Temple's inequality for the quantum dimer model on an open ladder of four rungs

The bonds ⟨ij⟩ are 1–2, 1–3, 2–4, 3–4, 3–5, 4–6, 5–6, 5–7, 6–8, 7–8. The states are the coverings of all sites by disjoint bonds. Each way of re-pairing two dimers has amplitude −t, and adds v to the energy of the covering that allows it. Enclose the lowest eigenvalue E₀ for
  (a) t = 3; v = 1
  (b) t = 3; v = −2

Bounds on energies and overlaps are rounded outwards (lower ones down, upper ones up). Percentages come from the rounded numbers as printed.

(a) No off-diagonal element is positive, so by Perron–Frobenius some ground state is nonnegative and has every symmetry. Up to the site permutations (1 2)(3 4)(5 6)(7 8) and (1 7)(2 8)(3 5)(4 6), the amplitudes (with their weights) are ψ₁ on [1–2 3–4 5–6 7–8] (1), ψ₂ on [1–2 3–4 5–7 6–8] (2), ψ₃ on [1–2 3–5 4–6 7–8] (1), ψ₄ on [1–3 2–4 5–7 6–8] (1). The weight w counts the configurations that share an amplitude. H is symmetric for the squared norm Σ wψ², and ⟨H⟩ = Σ wψ(Hψ)/Σ wψ². On the amplitudes, H acts as
  (Hψ)₁ = 3ψ₁ − 6ψ₂ − 3ψ₃
  (Hψ)₂ = −3ψ₁ + 2ψ₂ − 3ψ₄
  (Hψ)₃ = −3ψ₁ + ψ₃
  (Hψ)₄ = −6ψ₂ + 2ψ₄

Delete row and column 2. What is left maps (3, 4, 1) to (−3, −5, 2), so none of its levels is below the smallest entry-by-entry ratio of the second vector to the first (Barta). By interlacing, the second level of these equations is at least β = −5/4. Then ⟨(H − E₀)(H − β)⟩ ≥ 0 gives E₀ ≥ ⟨H⟩ − σ²/(β − ⟨H⟩), for a state of variance σ² with ⟨H⟩ < β (Temple), while E₀ ≤ ⟨H⟩.

ψ = (2, 2, 1, 2) has Hψ = (−9, −8, −5, −8), and
  ⟨ψ|ψ⟩ = 4 + 8 + 1 + 4 = 17
  ⟨ψ|Hψ⟩ = −18 − 32 − 5 − 16 = −71
  ⟨Hψ|Hψ⟩ = 81 + 128 + 25 + 64 = 298
So ⟨H⟩ = −71/17 ≤ −4.1764 and σ² = 298/17 − (71/17)² ≈ 0.0865. In terms of the three sums, Temple's bound is (β⟨ψ|Hψ⟩ − ⟨Hψ|Hψ⟩)/(β⟨ψ|ψ⟩ − ⟨ψ|Hψ⟩), so E₀ ≥ [−(5/4)·(−71) − 298]/[−(5/4)·17 + 71] = −837/199 ≥ −4.2061.

ψ = (12, 11, 7, 11) has Hψ = (−51, −47, −29, −44), and
  ⟨ψ|ψ⟩ = 144 + 242 + 49 + 121 = 556
  ⟨ψ|Hψ⟩ = −612 − 1034 − 203 − 484 = −2333
  ⟨Hψ|Hψ⟩ = 2601 + 4418 + 841 + 1936 = 9796
So ⟨H⟩ = −2333/556 ≤ −4.1960 and σ² = 9796/556 − (2333/556)² ≈ 0.0119. Then E₀ ≥ [−(5/4)·(−2333) − 9796]/[−(5/4)·556 + 2333] = −9173/2184 ≥ −4.2001. This state's squared overlap with the ground state is at least (β − ⟨H⟩)/(β − E₀) (Eckart), and so by the lower bound at least 0.998.

Hence −4.2001 ≤ E₀ ≤ −4.1960, a gap of 0.079% of the trial energy's depth below the best unsymmetrized configuration (at 1). Numerically (uncertified) E₀ ≈ −4.19752, so the lower bound has 63% of the slack.

(b) Now
  (Hψ)₁ = −6ψ₁ − 6ψ₂ − 3ψ₃
  (Hψ)₂ = −3ψ₁ − 4ψ₂ − 3ψ₄
  (Hψ)₃ = −3ψ₁ − 2ψ₃
  (Hψ)₄ = −6ψ₂ − 4ψ₄

Delete row and column 2. What is left maps (5, 3, 1) to (−39, −21, −4), so β = −39/5.

ψ = (3, 2, 1, 2) has Hψ = (−33, −23, −11, −20), and
  ⟨ψ|ψ⟩ = 9 + 8 + 1 + 4 = 22
  ⟨ψ|Hψ⟩ = −99 − 92 − 11 − 40 = −242
  ⟨Hψ|Hψ⟩ = 1089 + 1058 + 121 + 400 = 2668
So ⟨H⟩ = −242/22 = −11 and σ² = 2668/22 − (242/22)² ≈ 0.2727. Then E₀ ≥ [−(39/5)·(−242) − 2668]/[−(39/5)·22 + 242] = −1951/176 ≥ −11.0853.

ψ = (9, 6, 3, 5) has Hψ = (−99, −66, −33, −56), and
  ⟨ψ|ψ⟩ = 81 + 72 + 9 + 25 = 187
  ⟨ψ|Hψ⟩ = −891 − 792 − 99 − 280 = −2062
  ⟨Hψ|Hψ⟩ = 9801 + 8712 + 1089 + 3136 = 22738
So ⟨H⟩ = −2062/187 ≤ −11.0267 and σ² = 22738/187 − (2062/187)² ≈ 0.0046. Then E₀ ≥ [−(39/5)·(−2062) − 22738]/[−(39/5)·187 + 2062] ≥ −11.0282. This state's squared overlap with the ground state is at least 0.999.

Hence −11.0282 ≤ E₀ ≤ −11.0267, a gap of 0.030% of the trial energy's depth below the best unsymmetrized configuration (at −6). Numerically E₀ ≈ −11.02741, so the lower bound has 53% of the slack.